Density-matrix conditions for a C₈H₈ hydrocarbon with one square in the Pariser–Parr–Pople model

The molecule is C₈H₈, with the SMILES C=CC1=C(C=C)C=C1. Its eight carbons, numbered in that order, have one π orbital each, and the eight bonds are 1–2–3–4–5–6, 7–8, 3–8 and 4–7. The Hamiltonian is H = −t Σ hᵢⱼ + U Σ nᵢ↑nᵢ↓ + Σ Vᵢⱼ(nᵢ − 1)(nⱼ − 1), where hᵢⱼ = Σσ (c†ᵢσ cⱼσ + h.c.) hops along a bond. Here t = 2.4 eV and U = 11.26 eV. The geometry is idealized as flat, with bonds of 1.4 Å, regular rings, radial bonds from the rings and 120° angles in the chains; 1–2–3–4 and 3–4–5–6 are trans. The last sum has each pair of atoms once. At r Å apart, Vᵢⱼ is Ohno's form U/√(1 + (Ur/14.4)²) rounded to 0.01 eV, which at the shortest distances gives 7.59 eV at 1.40 Å, 6.11 eV at 1.98 Å and 5.25 eV at 2.425 Å.

We bound E₀, the lowest energy of this finite lattice model with eight π electrons and any spin, by minimizing ⟨H⟩ under conditions that every two-electron density matrix obeys. The dual solutions are verified in interval arithmetic.

Bounds are rounded outwards (lower ones down, upper ones up). Gaps, gains and their percentages come from the printed numbers.

The Hückel levels are ±5.527, ±3.127, ±2.400 and 0 (twice) eV, so eight free electrons leave an open shell, with two in the two orbitals at 0 eV. The best determinant found, which breaks spin symmetry with |n↑ − n↓| up to 0.57, gives E₀ ≤ −14.964 eV and a Lanczos vector of spin 0 over 4900 determinants gives E₀ ≤ −15.880 eV, a correlation energy of 0.916 eV.

Averaged over spin rotations and the symmetry (1↔6, 2↔5, 3↔4, 7↔8), the one- and two-electron density matrices have 580 distinct entries, which fix ⟨H⟩ and are tied by ⟨Σnᵢ⟩ = 8 and ⟨c†c(Σnᵢ − 8)⟩ = 0. Condition D asks for ⟨A†A⟩ ≥ 0 for every combination A of products cc, which gives blocks of 36 singlet and 28 triplet pairs. Alone, it lets all 28 electron pairs take the ground state of two electrons with the one-body terms divided by 7, after the products of charges are expanded. That energy is at least −7.4686 eV for a singlet and −7.4648 eV for a triplet, so E₀ ≥ 145.8 + 28×(−7.4686) = −63.3208 eV. This puts 4.42 electrons in one orbital.

Q does the same for c†c†, and G for c†c less a constant, with 64 charge and 64 spin operators. T1 and T2 ask for ⟨A†A + AA†⟩ ≥ 0 with A made of ccc or of c†cc, in which three-electron terms cancel; T2 has 512 spin-½ and 224 spin-3/2 operators. Symmetry splits the blocks further.

conditions | largest block | seconds | E₀ ≥ | gap/correlation energy
DQ | 20 | 0.3 | −39.681 | 2598%
DG | 32 | 1.2 | −16.170 | 32%
DQG | 32 | 1.4 | −16.112 | 25%
DQG + T1 | 84 | 4.5 | −15.955 | 8.2%
DQG + T2 terms within a bond | 32 | 1.6 | −16.112 | 25%
DQG + T2 terms on any two atoms | 88 | 2.6 | −16.051 | 19%
DQG + T1 + T2 | 256 | 37 | −15.922 | 4.6%

The optima found violate the missing conditions by these lowest eigenvalues, for A with a unit vector of coefficients over distinct products of spin orbitals.

optimum | Q (singlet, triplet) | G (charge, spin) | T1 (spin ½, 3/2) | T2 (spin ½, 3/2)
D | −2.6, −2.6 | −10, −13 | −2.9, −2.9 | −13, −13
DQ | imposed | −3.0, −2.2 | −0.50, −0.50 | −3.0, −2.2
DG | −0.042, −0.0070 | imposed | −0.045, −0.029 | −0.059, −0.033
DQG | imposed | imposed | −0.018, −0.024 | −0.022, −0.030
DQG + T1 | imposed | imposed | imposed | −0.0030, −0.0039

A most violated T2 operator at the DQG optimum has 0%, 80% and 20% of its weight on one, two and three atoms. Of the 0.190 eV that T1 and T2 gain together, T1 alone brings 83% and T2 within bonds 0%. Taking one block out of DQG lowers its unrounded bound (in eV) by 15.371 for G's charge block, 0.303 for G's spin block, 0.049 for D's singlets, 0.049 for Q's singlets, 0.001 for D's triplets and 0.001 for Q's triplets. Some of the uncertified optimal moments compare with the symmetry-averaged trial state's as follows.

moment | DQ | DQG | all five | trial state
⟨n₁↑n₁↓⟩ | 0.000 | 0.132 | 0.139 | 0.141
⟨n₂↑n₂↓⟩ | 0.000 | 0.178 | 0.183 | 0.184
⟨n₃↑n₃↓⟩ | 0.000 | 0.152 | 0.157 | 0.158
⟨n₇↑n₇↓⟩ | 0.000 | 0.132 | 0.135 | 0.137
⟨h₁₂⟩ | 0.000 | 1.531 | 1.560 | 1.573
⟨h₂₃⟩ | 0.000 | 0.987 | 0.960 | 0.949
⟨h₃₄⟩ | 0.000 | 0.718 | 0.722 | 0.722
⟨h₃₈⟩ | 0.000 | 0.876 | 0.883 | 0.886
⟨h₇₈⟩ | 0.000 | 1.125 | 1.104 | 1.103
⟨S₁·S₂⟩ | 0.000 | −0.389 | −0.379 | −0.383
⟨S₂·S₃⟩ | 0.000 | −0.191 | −0.167 | −0.160
⟨S₃·S₄⟩ | 0.000 | −0.184 | −0.212 | −0.214
⟨S₃·S₈⟩ | 0.000 | −0.222 | −0.254 | −0.257
natural occupation 3 | 1.000 | 1.894 | 1.886 | 1.890
natural occupation 4 | 1.000 | 1.001 | 1.003 | 1.005
natural occupation 5 | 1.000 | 0.999 | 0.997 | 0.995
natural occupation 6 | 1.000 | 0.106 | 0.114 | 0.110

As the electron number N varies, the first three rungs give these lower bounds.

N | best determinant | trial spin | E₀ ≤ | DQ | DG | DQG | last gap/correlation energy
6 | −13.778 | 0 | −14.794 | −22.801 | −15.029 | −14.964 | 17%
7 | −16.903 | 1/2 | −17.771 | −33.563 | −18.517 | −18.399 | 72%
8 | −14.964 | 0 | −15.880 | −39.681 | −16.170 | −16.112 | 25%
9 | −5.643 | 1/2 | −6.511 | −22.303 | −7.512 | −7.139 | 72%
10 | 8.742 | 0 | 7.726 | −0.281 | 7.176 | 7.556 | 17%